Bounds on the spin states of a dimer of e_g ions with four electrons

The cluster has four orbitals and four electrons, with model parameters in eV:
- ions A and B: orbitals z² and x²−y² at ε = 0, with x²−y² raised by 0.5; U = 5, J = 0.8
Each atom has Σ εᵢnᵢ + U Σ nᵢ↑nᵢ↓, plus Kanamori's (U − 5J/2)nᵢnⱼ − 2J Sᵢ·Sⱼ + J(c†ᵢ↑c†ᵢ↓cⱼ↓cⱼ↑ + h.c.) for each pair of its orbitals. The hopping −t Σσ (c†ᵢσ cⱼσ + h.c.) has t = 0.4 for A(z²)–B(z²).

E(S) is this finite model's lowest energy with total spin S, measured from 6.2 eV, the rounded minimum without hopping. Which spin is lowest, and how much of the Hilbert space does a proof need?

Bounds are rounded outwards (lower ones down, upper ones up, after a tiny safety margin that can shift even round values). Unless stated otherwise, differences and percentages come from the printed numbers, and those marked ≤ are rounded up.

Write n(s) for an atom with n electrons and spin s. The atomic multiplets used below are
- A and B: 1(1/2) at 0.5; 2(1) at 3.1; 2(0) at 4.7; 3(1/2) at 11.5

Sort the states of spin S into classes by the multiplet on each atom, merging classes that differ by a symmetry of the bond pattern. If a state's parts have lengths xₖ, then ⟨H⟩ ≥ Σ fₖxₖ² − 2Σ τₖₗxₖxₗ, where fₖ is class k's atomic energy and τₖₗ, for l < k, is the norm of the hopping between two classes. So this comparison matrix's lowest eigenvalue bounds E(S) from below. H also conserves the parity of the electron count in each of {A(z²), B(z²)}, A(x²−y²) and B(x²−y²), so each parity sector can have its own matrix, and E(S) is at least the least of their bounds. Numerically a lowest state lies in (even, odd, odd) for S = 0, 1 and 2. There the matrix has three classes for S = 0, three classes for S = 1 and one class for S = 2.

class | A B | f | τ to earlier rows, S = 0 | τ to earlier rows, S = 1 | τ to earlier rows, S = 2 | x² at the bound, S = 0 | true weight
1 | 2(1) 2(1) | 0 | – | – | – | 0.986 | 0.986
2 | 2(1) 2(0) | 1.6 | no such state | – | no such state | – | –
3 | 2(0) 2(0) | 3.2 | – | no such state | no such state | 0.0002 | 0.0002
4 | 3(1/2) 1(1/2) | 5.8 | 0.693 to 1, 0.400 to 3 | 0.566 to 1, 0.566 to 2 | no such state | 0.014 | 0.014

With their entries unrounded, the matrices' lowest eigenvalues are at least −0.0823, −0.0566 and −0.0001. Next, keep all states below a cut in f. Alone they give an upper bound. Keeping their coupling to the rest, whose own block is replaced by floors from its comparison matrix, gives a lower bound. For S = 0 the cuts keep 1, 2 and 15 of 20 states. The last row is a verified diagonalization, and the others took 0.09 s in all.

method | E(0) | E(1) | E(2)
classes by charge alone | ≥ −0.119 | ≥ −0.119 | ≥ −0.001
classes by multiplet | ≥ −0.083 | ≥ −0.057 | ≥ −0.001
classes by multiplet and parity | ≥ −0.083 | ≥ −0.057 | ≥ −0.001
cut at 1 eV | [−0.083, 0.001] | [−0.057, 0.001] | [−0.001, 0.001]
cut at 3 eV | [−0.083, 0.001] | [−0.057, 0.001] | [−0.001, 0.001]
cut at 6 eV | [−0.083, −0.082] | [−0.057, −0.056] | [−0.001, 0.001]
all states | [−0.0823, −0.0822] | [−0.0566, −0.0565] | [−0.0001, 0.0001]

For S = 0 the multiplet bound in the sector shown is tight to 10⁻⁶ eV before rounding. The ground state is a singlet, and the triplet is 25.6 to 25.8 meV higher. Given its upper bound, the rows down to classes by multiplet already exclude the other spins shown. Successive intervals from S = 0 are in the ratio 1 : 2.20, where a Heisenberg coupling gives 1 : 2 and pure double exchange gives equal ones.

With every hopping scaled, the bound by multiplet and parity and a numerical eigenvector give these brackets.

factor | E(0) | E(1) | E(2) | width/|E(0)|
0.25 | [−0.00518, −0.00517] | [−0.00346, −0.00345] | [−0.00001, 0.00001] | ≤0.20%
0.5 | [−0.02067, −0.02066] | [−0.01388, −0.01387] | [−0.00001, 0.00001] | ≤0.05%
1.5 | [−0.18376, −0.18375] | [−0.13057, −0.13056] | [−0.00001, 0.00001] | ≤0.01%
2 | [−0.32316, −0.32315] | [−0.23954, −0.23953] | [−0.00001, 0.00001] | ≤0.01%